The ground-state spin of V₁₃ as a 13-site fragment of the body-centred cubic lattice

Sites 1…6, 9, 11, 12, 13 are V³⁺ (s = 1); sites 7, 8, 10 are V⁴⁺ (s = 1/2). H = Σ J Sᵢ·Sⱼ over 16 bonds (model values, cm⁻¹):
J = 60 on 3–7, 4–7, 5–8, 6–8, 7–10, 7–11, 8–9, 8–10
J = 40 on 10–12, 10–13
J = 10 on 1–3, 1–4, 2–5, 2–6
J = −10 on 9–12, 11–13
Without diagonalizing, which total spin from 1/2 to 23/2 has the least energy E(S)? M is the total Sᶻ.

Bounds are rounded outwards (lower ones down, upper ones up). Differences and the percentage come from the printed bounds.

Lieb–Mattis fails on the loop 7–10–13–11–7, with its 3 antiferromagnetic bonds. A best collinear state turns 3, 4, 5, 6, 9, 10, 11 down and frustrates 9–12, 11–13, for an energy −310 + 2×20 = −270 and |M| = 3/2.

S(A) sums the spins on the sites A, and a ⊗ b → c gives the sizes of two spins and of their sum. In a coupled state Sᵢ acts as gᵢS(A) (projection theorem), with g = 1 at first. Joining A to B adds the energy K times the product S(A)·S(B), where K = Σ J gᵢgⱼ over the bonds between them:
  Align S(1,7) to 3/2: g = 1/3 for s = 1/2 and 2/3 for s = 1.
  Align S(2,8) to 3/2: g = 1/3 for s = 1/2 and 2/3 for s = 1.
  Align S(3,4,11) to 3: g = 1/3.
  Align S(5,6,9) to 3: g = 1/3.
  Align S(12,13) to 2: g = 1/2.
  S₁₀ with S(12,13), 1/2 ⊗ 2 → 3/2: product (3.75 − 0.75 − 6)/2 = −1.5, K = 2×40×(1/2) = 40, energy −60; g scales by (0.75 − 1.5)/3.75 = −1/5 and 6/5.
  S(1,7) with S(3,4,11), 3/2 ⊗ 3 → 3/2: product (3.75 − 3.75 − 12)/2 = −6, K = 2×10×(1/3)×(2/3) + 3×60×(1/3)×(1/3) = 220/9, energy −440/3; g scales by (3.75 − 6)/3.75 = −3/5 and 8/5.
  S(2,8) with S(5,6,9), 3/2 ⊗ 3 → 3/2: product (3.75 − 3.75 − 12)/2 = −6, K = 2×10×(1/3)×(2/3) + 3×60×(1/3)×(1/3) = 220/9, energy −440/3; g scales by (3.75 − 6)/3.75 = −3/5 and 8/5.
  S(1,3,4,7,11) with S(2,5,6,8,9), 3/2 ⊗ 3/2 → 3: product (12 − 3.75 − 3.75)/2 = 2.25, K = 0, energy 0; g scales by 1/2 and 1/2.
  S(1…9,11) with S(10,12,13), 3 ⊗ 3/2 → 9/2: product (24.75 − 12 − 3.75)/2 = 4.5, K = 2×60×(−1/5)×(−1/10) − 2×10×(4/15)×(3/5) = −0.8, energy −3.6.
So min E ≤ −60 − 2×440/3 − 3.6 = −5354/15, with S = 9/2. A matrix-product state certifies E(9/2) ≤ −367.23. Any sector with a lower bound above that is out.

Split H − (80/3)M into solvable pieces, whose minima add up to a lower bound. M′ is a piece's own M:
  (20/3) S₇·S₁₁ − 10M′ is least at 1/2 ⊗ 1 → 1/2: (20/3)×(−1) − 10×(1/2) = −35/3; likewise S₈·S₉
  −10 S₉·S₁₂ is least at 1 ⊗ 1 → 2: 10×(−1) = −10; likewise S₁₁·S₁₃
  (10/3) S₁·S(3,4) − 10M′ is least at 1 ⊗ 2 → 2: (10/3)×(−1) − 10×2 = −70/3; likewise S₂·S(5,6)
  8 S₇·S(3,4,11) is least at 1/2 ⊗ 3 → 5/2: 8×(−2) = −16; likewise S₈·S(5,6,9)
  (136/3) S₇·S(3,4,10,11) is least at 1/2 ⊗ 7/2 → 3: (136/3)×(−9/4) = −102; likewise S₈·S(5,6,9,10)
  (32/3) S₁₀·S(12,13) − (80/3)M′ is least at 1/2 ⊗ 2 → 3/2: (32/3)×(−3/2) − (80/3)×(3/2) = −56
  (44/3) S₁₀·S(7,12,13) is least at 1/2 ⊗ 5/2 → 2: (44/3)×(−7/4) = −77/3; likewise S₁₀·S(8,12,13)
  (20/3) S(1,7)·S(3,4) − (50/3)M′ is least at 3/2 ⊗ 2 → 3/2: (20/3)×(−3) − (50/3)×(3/2) = −45; likewise S(2,8)·S(5,6)
Bonds in several pieces get their full J: 20/3 + 10/3 = 10 on 1–3; 136/3 + 8 + 20/3 = 60 on 3–7, 7–11; 136/3 + 44/3 = 60 on 7–10; 2×44/3 + 32/3 = 40 on 10–12 (and bonds equivalent by symmetry). The pieces' fields total 50/3 + 10 = 80/3 on 1…8; 10 on 9, 11; 80/3 on 10, 12, 13. The field missing on single spins costs at most 2×(50/3)×1 = 100/3. The sum is −2×35/3 − 2×10 − 2×70/3 − 2×16 − 2×102 − 56 − 2×77/3 − 2×45 − 100/3 = −1670/3, so at M = S, E(S) ≥ −1670/3 + (80/3)S. That reaches −367.23 at S ≈ 7.10, and excludes S ≥ 15/2.

A moment bound minimizes ⟨H⟩ requiring only ⟨O†O⟩ ≥ 0 for spin polynomials O of a given degree (at degree 3, scalars and vectors on connected sites), and that S² acts as S(S+1) in the moments used. Optimality adds two facts about a sector's lowest state: ⟨[H, Sᵢ·Sⱼ×Sₖ]⟩ = 0, and ⟨[O, [H, O]]⟩ ≥ 0 for O = Σ c Sᵢ·Sⱼ. Certified bounds on E(S) (costs are for S = 9/2), with a dash where one wasn't run:
S | multiplets | degree 1 (31 moments, <0.1 s) ≥ | degree 2 (847, 0.7 s) ≥ | + optimality (847, 1 s) ≥ | + degree 3 (1696, 3 s) ≥ | trial ≤
1/2 | 7986 | −668.33 | −370.60 | −369.49 | −367.18 | –
3/2 | 13,323 | −669.75 | −371.14 | −369.99 | −367.73 | −366.39
5/2 | 14,728 | −669.75 | −371.17 | −370.05 | −367.95 | −366.42
7/2 | 12,726 | −669.14 | −370.85 | −369.84 | −368.03 | −366.47
9/2 | 9000 | −665.55 | −369.65 | −368.87 | −367.47 | −367.23
11/2 | 5279 | −657.19 | −355.34 | −354.15 | −350.87 | −349.50
13/2 | 2562 | −643.22 | −335.00 | – | – | –
The spins not listed are already excluded.

Degree 1 removes none; degree 2 removes S = 11/2 and 13/2; optimality removes none; degree 3 removes S = 1/2. E(9/2) is enclosed to 0.24 cm⁻¹ (0.065% of 367.23). The bounds don't decide among S = 3/2 to 9/2. The trial energy for S = 7/2 is 0.76 cm⁻¹ above that for 9/2, and E(7/2) is enclosed to 1.56.

Uncertified mean ⟨Sᶻᵢ⟩ at M = S = 9/2 in the last relaxation (trial state in brackets): −0.53 (−0.53) on {1,2}, 0.70 (0.70) on {3,4,5,6}, −0.27 (−0.27) on {7,8}, 0.89 (0.89) on {9,11}, −0.17 (−0.17) on {10}, 0.84 (0.84) on {12,13}. Over all sites they add up to M, apart from rounding.